The mixture A₄B₂ in a three-dimensional trap, with Gaussian forces

Four bosons A of mass 6 and two bosons B of mass 1 move in ℝ³, each with p²/2m + ½mx² (ħ = ω = 1). A pair at distance r has V = 0.5 exp(−r²/4) for AA, V = −2 exp(−r²/4) for AB and V = −0.5 exp(−r²/4) for BB. E is the ground-state energy.

Bounds, including those on the pairs' levels, are rounded outwards (lower ones down, upper ones up). The gap and percentages come from the printed numbers.

The total mass is 24 + 2 = 26. Post's identity makes H − 3/2 a sum of pair terms ½wp² + ½kr² + V, with k = mm′/26 and w = (m + m′)²/(26mm′). Bazley's projection certifies their levels.
pair | number | k | w | √(wk) | first order | level ≥
AA | 6 | 18/13 | 2/13 | 0.4615 | 0.6923 + 0.4434 | 1.1337
AB | 8 | 3/13 | 49/156 | 0.2692 | 0.4038 − 1.3624 | −1.1265
BB | 1 | 1/26 | 2/13 | 0.07692 | 0.1154 − 0.2722 | −0.2152
So E ≥ 1.5 + 6 × 1.1337 − 8 × 1.1265 − 0.2152 = −0.9250.

The internal kinetic energy of A₄ and B₂ can be reshared, since any normalized mix of pᵢ − P/N, pⱼ − P′/N′ and two species' relative momentum is conjugate to r, with P and P′ their total momenta. A share s from N bosons of total mass M gives like pairs w = 4s/M, and n unlike pairs √w = Σ√(s(N − 1)²/Mn) + √((M + M′)²/26MM′n). A gives 0.72 (was 12/13) to AA and 0.28 (was 1/13) to AB; B gives 0.91 (was 12/13) to AB and 0.09 (was 1/13) to BB (0.48 s to optimize).
pair | w, rounded down | √(wk) | first order | level ≥
AA | 0.72 × 1/6 ≥ 0.12000 | 0.4076 | 0.6114 + 0.4495 | 1.0590
AB | [√(0.28 × 3/64) + √(0.91 × 1/16) + √(13/192)]² ≥ 0.37608 | 0.2946 | 0.4419 − 1.3200 | −1.0502
BB | 0.09 × 2 ≥ 0.18000 | 0.08321 | 0.1248 − 0.2614 | −0.1946
Now E ≥ 1.5 + 6 × 1.0590 − 8 × 1.0502 − 0.1946 = −0.7422.

From above take exp(−½Σar²), with a = 1.34 for AA, 0.461 for AB and 0.0839 for BB. A pair has ⟨r²⟩ = (3/2)R and ⟨exp(−r²/4)⟩ = (1 + R/4)^(−3/2), where R is its resistance in a network of conductances a. Modes within A have stiffness 4 × 1.34 + 2 × 0.461 = 6.282 and within B have stiffness 4 × 0.461 + 2 × 0.0839 = 2.0118. Energies are rounded up.
pair | R | (3/4)a(1/m + 1/m′) | (3/4)kR | ⟨V⟩ | all such pairs
AA | 2/6.282 ≈ 0.31837 | 0.335000 | 0.330615 | 0.445739 | 6.668124
AB | (3/4)/6.282 + (1/2)/2.0118 + 1/3.688 ≈ 0.639072 | 0.403375 | 0.110609 | −1.601302 | −8.698544
BB | 2/2.0118 ≈ 0.99413 | 0.125850 | 0.028677 | −0.358401 | −0.203874
With the centre of mass, E ≤ −0.7342.

So −0.7422 ≤ E ≤ −0.7342. The gap 0.0080 is 0.051% of the trial state's Σ|⟨V⟩| = 15.8, and resharing closed 96% of Post's. Gaussians of the unrounded widths overshoot the reshared levels by totals of 0.0003 for AA, 0.0069 for AB and 0.0007 for BB, leaving 0.0001 for the trial state's extra kinetic energy and rounding. Attraction wins, as E is below the free 9. Without the trap this state has internal energy −5.131 or less, so some of the atoms bind by themselves.

Changing only AB gives:
V for AB | A's share to AB | Post | reshared | upper
2 exp(−r²/4) | 0.027 | 18.956 | 19.125 | 20.018
−exp(−r²/4) | 0.19 | 5.451 | 5.525 | 5.533
−4 exp(−r²/4) | 0.423 | −14.400 | −13.915 | −13.903